Weighted Anderson clusters for the spin-(½, 3/2) Heisenberg sawtooth chain

Each cell n ∈ ℤ has spins aₙ and bₙ of lengths ½ and 3/2 (ħ = 1), and

H = Σₙ [aₙ·bₙ + bₙ·aₙ₊₁ − 2 aₙ·aₙ₊₁].

Bound the ground-state energy per cell, e, by sharing each coupling among its copies in a finite cluster, equally and then optimally.

Gaps and percentage ranges come from the printed, rounded bounds, and the ranges are rounded outwards (lower ends down, upper ends up).

If the translates of K add up to H, then e is at least K's lowest level. All bounds are verified and rounded outwards. On the consecutive sites a₁, b₁, a₂, equal shares give

K = a₁·b₁ + b₁·a₂ − 2 a₁·a₂.

The sectors of K begin at −3 for total spin ½ (1 multiplet), −1.5 for 3/2 (2) and 1 for 5/2 (1). So e ≥ −3.

On the consecutive sites a₁, b₁, a₂, b₂ (written a₁…b₂), equal shares give

K = (1/2) (a₁·b₁ + a₂·b₂) + b₁·a₂ − 2 a₁·a₂.

For total spin 2, with a₁ + b₁ and a₁ + b₁ + a₂ of lengths (1, ½), (1, 3/2), (2, 3/2) or (2, 5/2), the matrix is [[−5/2, 1/2, 0, 0], [1/2, 1/8, 3√15/8, 0], [0, 3√15/8, 3/40, √21/10], [0, 0, √21/10, 3/10]]. The sectors of K begin at −1.5 for total spin 0 (2 multiplets), −2.279 for 1 (4), −2.6281 for 2 (4), −1.392 for 3 (3) and 1 for 4 (1). The lowest is a root of 16λ⁴ + 32λ³ − 60λ² − 78λ + 27. So e ≥ −2.629.

The lowest multiplet has ⟨a₁·b₁⟩ = −1.21 and ⟨a₂·b₂⟩ = −0.72. To first order, moving part of a positive coupling to a copy with a higher mean raises the level. Optimizing and rounding gives

K = a₂·b₂ + b₁·a₂ − 2 a₁·a₂.

For total spin 2, with a₁ + b₁ and a₁ + b₁ + a₂ of lengths (1, ½), (1, 3/2), (2, 3/2) or (2, 5/2), the matrix is [[−2, 1, 0, 0], [1, 5/8, 3√15/8, 0], [0, 3√15/8, −9/40, √21/5], [0, 0, √21/5, −2/5]]. The sectors of K begin at −1.5 for total spin 0, −2 for 1, −2.5 for 2, −1.886 for 3 and 1 for 4. So e ≥ −2.5.

Matrix-product states of bond dimension χ give e ≤ −2.364 (χ = 2), −2.388 (χ = 4) and −2.389 (χ = 8 to 48). For 8 of the 13 clusters tried, picked by their results, the table has the lower bound with equal shares, that level's total spin, and the bound with optimized shares. A gap is the distance to −2.389 as a fraction of |e| ≈ 2.389.

cluster | spins | states | equal shares | total spin | gap | optimized | gap | time
a₁b₁a₂ | 3 | 16 | −3 | ½ | 26% | −3 | 26% | 0.01 s
a₁…b₂ | 4 | 64 | −2.629 | 2 | 10% | −2.5 | 4.6% | 0.03 s
b₁…b₃ | 5 | 256 | −2.428 | 7/2 | 1.6% | −2.422 | 1.4% | 0.04 s
a₁…b₃ | 6 | 512 | −2.509 | 3 | 5.0% | −2.421 | 1.3% | 0.09 s
b₁…b₄ | 7 | 2048 | −2.411 | 9/2 | 0.92% | −2.408 | 0.80% | 0.2 s
a₁…b₄ | 8 | 4096 | −2.471 | 4 | 3.4% | −2.406 | 0.71% | 0.3 s
a₁…a₅ | 9 | 8192 | −2.512 | 7/2 | 5.1% | −2.405 | 0.67% | 0.9 s
b₁…b₅ | 9 | 16384 | −2.405 | 11/2 | 0.67% | −2.401 | 0.50% | 8 s

So −2.401 ≤ e ≤ −2.389. The lower bound comes from the row b₁…b₅, whose shares are listed below. The cluster a₁…a₅, which cuts b₀·a₁, a₀·a₁ on the left and a₅·b₅, a₅·a₆ on the right, leaves an optimized gap of 0.016, which is 1.3 times the 0.012 of b₁…b₅, which cuts a₁·b₁, a₁·a₂ on the left and b₅·a₆, a₅·a₆ on the right. On b₁…b₄ optimizing gains 0.003. With the rest kept equal, reweighting aₙ·bₙ and bₙ·aₙ₊₁ alone recovers over 99.9% of the unrounded gain; aₙ·aₙ₊₁ alone, under 0.1%.

On b₁…b₅, the rounded shares below, listed from left to right, prove e ≥ −2.401. At the optimum, some state of the lowest level gives all copies of a term one mean. The means are uncertified.

term | copies' means at equal shares | new shares | common mean at the optimum | trial state
aₙ·bₙ | −1.01, −0.96, −0.97, −0.95 | 0.15, 0.33, 0.33, 0.19 | −0.976 | −0.974
bₙ·aₙ₊₁ | −0.95, −0.97, −0.96, −1.01 | 0.19, 0.33, 0.33, 0.15 | −0.976 | −0.974
aₙ·aₙ₊₁ | 0.23, 0.22, 0.23 | −0.58, −0.85, −0.57 | 0.225 | 0.221

The classical energy is −2, so fluctuations deepen it by 19.4 to 20.1%. Linear spin-wave theory gives −2.3676, above [−2.401, −2.389].

With coupling J on aₙ·aₙ₊₁, the cluster a₁…b₂ has these rounded best shares. The upper bounds use χ ≤ 16.

J | equal-share bound | shares of aₙ·bₙ | e ≥ | e ≤
−0.5 | −2.258 | 0, 1 | −2.125 | −2.067
−1 | −2.381 | 0, 1 | −2.25 | −2.172
−3 | −2.877 | 0, 1 | −2.75 | −2.613
−4 | −3.126 | 0, 1 | −3 | −2.842